Lehmann's bounds on three ¹A₁′ levels of HeH₅⁵⁺ (centred trigonal bipyramid, R = 2 bohr)

Two electrons move in the continuum around fixed nuclei: H(1) and H(2) are the poles of a trigonal bipyramid and H(3), H(4) and H(5) its equator, all at a distance R from He at its centre, where R = 2. In atomic units Ĥ = h₁ + h₂ + 1/r₁₂, with h = −∇²/2 − 2/r_He − 1/r_H(1) − 1/r_H(2) − 1/r_H(3) − 1/r_H(4) − 1/r_H(5). Energies omit the nuclear repulsion, 5·2/2 + 6·1/2.8284 + 3·1/3.4641 + 1/4 ≈ 8.237. The point group is D3h, with He at (0, 0, 0), H(1) at (0, 0, 2.00) and H(3) at (2.00, 0, 0) and the others placed by symmetry. In the sector ¹A₁′ (totally symmetric), the levels are E₀ ≤ E₁ ≤ …, with each multiplet counted once. Enclose the lowest few together.

Energy bounds are rounded outwards (lower ones and ρ down, upper ones up), and certified gaps are rounded up. Heights above E₀ and their percentages come from the printed bounds.

The states of h below −1.16 are counted by the eigenvalues above 1 of its Birman–Schwinger kernel. Expanding that in 1710 Sturmians, with a bound on the rest, shows that eigenvalue number 27 is at most 0.975, so there are only 26: 6×a₁′ + 3×a₂″ + 5×e′ + 3×e″ + a₂′. Gaussian orbitals |i⟩ approximate those, and a₂″ + 2×e′ + a₁′ + e″ more allow for correlation. Bounds on their residuals prove h ≥ Σ eᵢ|i⟩⟨i| − 1.16(1 − P), where P projects on all 34. These are the main ones used below, with their radius about the centre of charge, their mean inverse distance from each kind of centre (which shows where they sit) and their e:

orbital | √⟨r²⟩ | ⟨1/r_He⟩ | ⟨1/r_H(1)⟩ | ⟨1/r_H(3)⟩ | e
1a₁′ | 0.861 | 2.00 | 0.50 | 0.50 | −4.503
1a₂″ | 1.85 | 0.67 | 0.70 | 0.41 | −2.912
2a₁′ | 2.10 | 0.83 | 0.54 | 0.48 | −2.701
3a₁′ | 2.2 | 0.50 | 0.64 | 0.50 | −2.395
4a₁′ | 3.6 | 0.46 | 0.32 | 0.31 | −1.525
5a₁′ | 2.9 | 0.44 | 0.34 | 0.43 | −1.479
6a₁′ | 4.0 | 0.32 | 0.33 | 0.29 | −1.287

Without repulsion a configuration has its bare energy, the sum of its e. A state with an electron outside P is only known to lie above −4.503 − 1.16 = −5.663, a ceiling on every bound from these orbitals. Bazley's projection restores part of the repulsion: by Cauchy–Schwarz, 1/r₁₂ is at least the operator that is (Q r₁₂ Q)⁻¹ on a set Q of configurations and 0 elsewhere, so that replacement lowers every level.

Alone in Q, a configuration is lifted by 1/⟨r₁₂⟩, which is less than its true ⟨1/r₁₂⟩, while the others stay at their bare energies. The lowest few are:

sector | configuration | bare | ⟨r₁₂⟩ | bare + 1/⟨r₁₂⟩ | ⟨1/r₁₂⟩
¹A₁′ | (1a₁′)² | −4.503 − 4.503 = −9.006 | 1.090 | −8.09 | 1.25
¹A₁′ | 1a₁′ 2a₁′ | −4.503 − 2.701 = −7.204 | 2.066 | −6.72 | 0.727
¹A₁′ | 1a₁′ 3a₁′ | −4.503 − 2.395 = −6.898 | 2.279 | −6.46 | 0.510
¹A₁′ | 1a₁′ 4a₁′ | −4.503 − 1.525 = −6.028 | 3.500 | −5.74 | 0.406
¹A₁′ | 1a₁′ 5a₁′ | −4.503 − 1.479 = −5.982 | 2.845 | −5.63 | 0.423
¹A₁′ | (1a₂″)² | −2.912 − 2.912 = −5.824 | 2.353 | −5.40 | 0.600
¹A₁′ | 1a₁′ 6a₁′ | −4.503 − 1.287 = −5.790 | 3.882 | −5.53 | 0.317

That projection supplies a ρ ≤ Eₙ. Take the lowest n Ritz functions ψ of K correlated Gaussians, with upper bounds λ and residuals r = (Ĥ − λ)ψ. If their matrix of (Ĥ − x)(Ĥ − ρ) has k negative eigenvalues, then at least k levels lie between x and ρ, so Eₙ₋ₖ > x. That is Lehmann's bound. Even with half its kinetic energy, h is certified to stay above −7.6. So with T the electrons' kinetic energy and any s > 0, Ĥ + c ≥ (T + s)/2 for c = 15.2 + s/2. Dividing the product by Ĥ + c gives a weighted bound, in which (ρ + c)μ takes the place of ‖r‖² when x is near λ, for a certified μ ≥ 2⟨r|(T + s)⁻¹|r⟩. For comparison, "one by one" estimates the gap from applying that to single functions from the top down, each taking as its ρ the better of the result for the level above and Bazley's bound on it.

¹A₁′ has 7·8/2 (a₁′⊗a₁′) + 4·5/2 (a₂″⊗a₂″) + 7·8/2 (e′⊗e′) + 4·5/2 (e″⊗e″) + 1·2/2 (a₂′⊗a₂′) = 77 configurations. With Q made from the lowest orbitals:

orbitals | size of Q | E₀ ≥ | E₁ ≥ | E₂ ≥ | E₃ ≥
1 | 1 | −8.089 | −7.204 | −6.898 | −6.028
2 | 2 | −8.085 | −7.204 | −6.898 | −6.028
4 | 3 | −8.078 | −7.204 | −6.898 | −6.028
5 | 5 | −8.036 | −6.898 | −6.644 | −6.028
8 | 10 | −8.034 | −6.644 | −6.451 | −6.028
13 | 16 | −8.026 | −6.642 | −6.450 | −6.028
18 | 32 | −8.017 | −6.616 | −6.447 | −5.790
26 | 49 | −8.015 | −6.616 | −6.438 | −5.714
29 | 59 | −8.000 | −6.610 | −6.437 | −5.713
34 | 77 | −7.980 | −6.585 | −6.436 | −5.704

Take n = 3, ρ = −5.704, s = 5 and c = 17.7. In brackets is each Ritz value's gap to its weighted lower bound, with both rounded outwards:

K | λ₀ | λ₁ | λ₂ | seconds
3 | −7.598 (5.593) | −6.066 (6.617) | −6.002 (3.663) | 0.3
6 | −7.820 (1.377) | −6.375 (2.638) | −6.263 (2.283) | 0.8
12 | −7.873 (0.278) | −6.473 (0.897) | −6.373 (0.888) | 1.8
24 | −7.893 (0.046) | −6.505 (0.261) | −6.398 (0.317) | 5.1
48 | −7.8968 (0.0097) | −6.513 (0.050) | −6.408 (0.062) | 18
96 | −7.8975 (0.0015) | −6.5150 (0.0086) | −6.409 (0.013) | 67

At K = 96, the certified gaps compare with the estimates from the matrix's diagonal alone:

level | ‖r‖²/(ρ − λ) | unweighted gap | μ(ρ + c)/(ρ − λ) | weighted gap | one by one
E₀ | 0.513/2.1935 ≈ 0.23 | 0.25 | 0.000260·11.996/2.1935 ≈ 0.0014 | 0.0015 | 0.0022
E₁ | 0.623/0.8110 ≈ 0.77 | 0.89 | 0.000571·11.996/0.8110 ≈ 0.0084 | 0.0086 | 0.068
E₂ | 0.577/0.705 ≈ 0.82 | 0.70 | 0.000651·11.996/0.705 ≈ 0.011 | 0.013 | 0.011

level | leading configurations (uncertified) | best enclosure | height above E₀
E₀ | (1a₁′)² 93%, 1a₁′ 2a₁′ 5% | [−7.8990, −7.8975] | —
E₁ | 1a₁′ 2a₁′ 85% | [−6.5236, −6.5150] | [1.3739, 1.3840] (±0.37%)
E₂ | 1a₁′ 3a₁′ 94% | [−6.422, −6.409] | [1.4755, 1.4900] (±0.49%)